Barta's rule for the spin-1/2 XXZ model on a graph of six sites and seven bonds

The bonds ⟨ij⟩ are 1–2, 1–3, 2–3, 3–4, 4–5, 4–6, 5–6. H = Σ J [SᵢˣSⱼˣ + SᵢʸSⱼʸ + Δ SᵢᶻSⱼᶻ], in the sector whose total Sᶻ is N below its maximum. Does Barta's rule, that E₀ ≥ min Hψ/ψ for positive ψ, apply to the lowest level E₀ of the sector named? Enclose that level.
  (a) N = 3; J = 4; Δ = 2; odd under the site swap (1 5)(2 6)(3 4), odd under the site swap (1 6)(2 5)(3 4) and odd under ↑ ↔ ↓
  (b) N = 3; J = 8 on 1–2, 3–4, 5–6 and 4 elsewhere; Δ = 1/2; odd under the site swap (1 5)(2 6)(3 4), odd under the site swap (1 6)(2 5)(3 4) and odd under ↑ ↔ ↓
  (c) N = 3; J = 4; Δ = 3; odd under the site swap (1 5)(2 6)(3 4), odd under the site swap (1 6)(2 5)(3 4) and odd under ↑ ↔ ↓
  (d) N = 3; J = 4; Δ = 1/2; odd under the site swap (1 5)(2 6)(3 4), odd under the site swap (1 6)(2 5)(3 4) and odd under ↑ ↔ ↓

Bounds are rounded outwards (lower ones down, upper ones up).

(a) The amplitudes (with their weights) are ψ₁ on ↓↓↓↑↑↑ (2), ψ₂ on ↓↓↑↓↑↑ (2), ψ₃ on ↓↓↑↑↓↑ (8), ψ₄ on ↓↑↓↑↓↑ (4), ψ₅ on ↓↑↓↑↑↓ (4). The weight w counts the configurations that share an amplitude, up to a sign. H is symmetric for the squared norm Σ wψ², and ⟨H⟩ = Σ wψ(Hψ)/Σ wψ². Now
  (Hψ)₁ = 10ψ₁ + 2ψ₂
  (Hψ)₂ = 2ψ₁ − 6ψ₂ + 8ψ₃
  (Hψ)₃ = 2ψ₂ + 2ψ₄ + 2ψ₅
  (Hψ)₄ = 4ψ₃ − 8ψ₄ + 4ψ₅
  (Hψ)₅ = 4ψ₃ + 4ψ₄ − 8ψ₅
The rule needs every off-diagonal element of H to be negative or zero. Around ψ₄ → ψ₃ → ψ₅ → ψ₄ the elements are 4, 2, 4. An odd number are positive, and changing the signs of amplitudes keeps the elements' product. So they cannot all be made negative, and the rule does not apply.

For an upper bound, ψ = (0, 0, 0, 1, −1) has Hψ = (0, 0, 0, −12, 12) and ⟨H⟩ = (−48 − 48)/(4 + 4) = −12. Yet (2, 2, 2, 1, 1) goes to (24, 8, 8, 4, 4), from which the rule would give the false E₀ ≥ 4.

Making every off-diagonal element negative can only lower E₀, as replacing ψ by |ψ| shows, and then the rule holds. That matrix maps (1, 4, 3, 8, 8) to (2, −50, −40, −108, −108), so E₀ ≥ −27/2 = −13.5. Completing squares keeps the signs:
  ⟨ψ|H + 12|ψ⟩ = (4/11)(11ψ₁ + ψ₂)² + (2/11)(8ψ₂ + 11ψ₃)² + 16(ψ₃ + ψ₄ + ψ₅)² + 58ψ₃² ≥ 0,
so E₀ ≥ −12. The bounds meet, so E₀ = −12.

(b) Now
  (Hψ)₁ = 3ψ₁ + 4ψ₂
  (Hψ)₂ = 4ψ₁ − ψ₂ + 8ψ₃
  (Hψ)₃ = 2ψ₂ + 4ψ₃ + 2ψ₄ + 2ψ₅
  (Hψ)₄ = 4ψ₃ − 7ψ₄ + 8ψ₅
  (Hψ)₅ = 4ψ₃ + 8ψ₄ − 7ψ₅
Around ψ₄ → ψ₃ → ψ₅ → ψ₄ the elements are 4, 2, 8, so again the rule does not apply.

For an upper bound, ψ = (0, 0, 0, 1, −1) has Hψ = (0, 0, 0, −15, 15) and ⟨H⟩ = (−60 − 60)/(4 + 4) = −15. Yet (1, 2, 2, 1, 1) goes to (11, 18, 16, 9, 9), from which the rule would give the false E₀ ≥ 8.

With its off-diagonal elements made negative, H maps (1, 1, 1, 4, 4) to (−1, −13, −14, −64, −64), so E₀ ≥ −16. Better,
  ⟨ψ|H + 15|ψ⟩ = (4/9)(9ψ₁ + 2ψ₂)² + (4/531)(59ψ₂ + 36ψ₃)² + 8(ψ₃ + 2ψ₄ + 2ψ₅)² + (7920/59)ψ₃² ≥ 0,
so E₀ ≥ −15. The bounds meet, so E₀ = −15.

(c) Now
  (Hψ)₁ = 15ψ₁ + 2ψ₂
  (Hψ)₂ = 2ψ₁ − 9ψ₂ + 8ψ₃
  (Hψ)₃ = 2ψ₂ − ψ₃ + 2ψ₄ + 2ψ₅
  (Hψ)₄ = 4ψ₃ − 11ψ₄ + 4ψ₅
  (Hψ)₅ = 4ψ₃ + 4ψ₄ − 11ψ₅
Around ψ₄ → ψ₃ → ψ₅ → ψ₄ the elements are 4, 2, 4, so again the rule does not apply.

For an upper bound, ψ = (0, 0, 0, 1, −1) has Hψ = (0, 0, 0, −15, 15) and ⟨H⟩ = (−60 − 60)/(4 + 4) = −15. Yet (1, 2, 3, 1, 1) goes to (19, 8, 5, 5, 5), from which the rule would give the false E₀ ≥ 5/3.

With its off-diagonal elements made negative, H maps (1, 3, 2, 6, 6) to (9, −45, −32, −98, −98), so E₀ ≥ −49/3 ≥ −16.3334. Better,
  ⟨ψ|H + 15|ψ⟩ = (4/15)(15ψ₁ + ψ₂)² + (16/165)(11ψ₂ + 15ψ₃)² + 16(ψ₃ + ψ₄ + ψ₅)² + (816/11)ψ₃² ≥ 0,
so E₀ ≥ −15. The bounds meet, so E₀ = −15.

(d) Now
  (Hψ)₁ = (5/2)ψ₁ + 2ψ₂
  (Hψ)₂ = 2ψ₁ − (3/2)ψ₂ + 8ψ₃
  (Hψ)₃ = 2ψ₂ + (3/2)ψ₃ + 2ψ₄ + 2ψ₅
  (Hψ)₄ = 4ψ₃ − (7/2)ψ₄ + 4ψ₅
  (Hψ)₅ = 4ψ₃ + 4ψ₄ − (7/2)ψ₅
Around ψ₄ → ψ₃ → ψ₅ → ψ₄ the elements are 4, 2, 4, so again the rule does not apply.

For an upper bound, ψ = (0, 0, 0, 1, −1) has Hψ = (0, 0, 0, −15/2, 15/2) and ⟨H⟩ = (−30 − 30)/(4 + 4) = −15/2 = −7.5. Yet (1, 3, 3, 2, 2) goes to (17/2, 43/2, 37/2, 13, 13), from which the rule would give the false E₀ ≥ 37/6.

With its off-diagonal elements made negative, H maps (1, 3, 2, 4, 4) to (−7/2, −45/2, −19, −38, −38), so E₀ ≥ −19/2 = −9.5. Better,
  ⟨ψ|H + 15/2|ψ⟩ = (4/5)(5ψ₁ + ψ₂)² + (8/35)(7ψ₂ + 10ψ₃)² + 16(ψ₃ + ψ₄ + ψ₅)² + (232/7)ψ₃² ≥ 0,
so E₀ ≥ −15/2. The bounds meet, so E₀ = −15/2 = −7.5.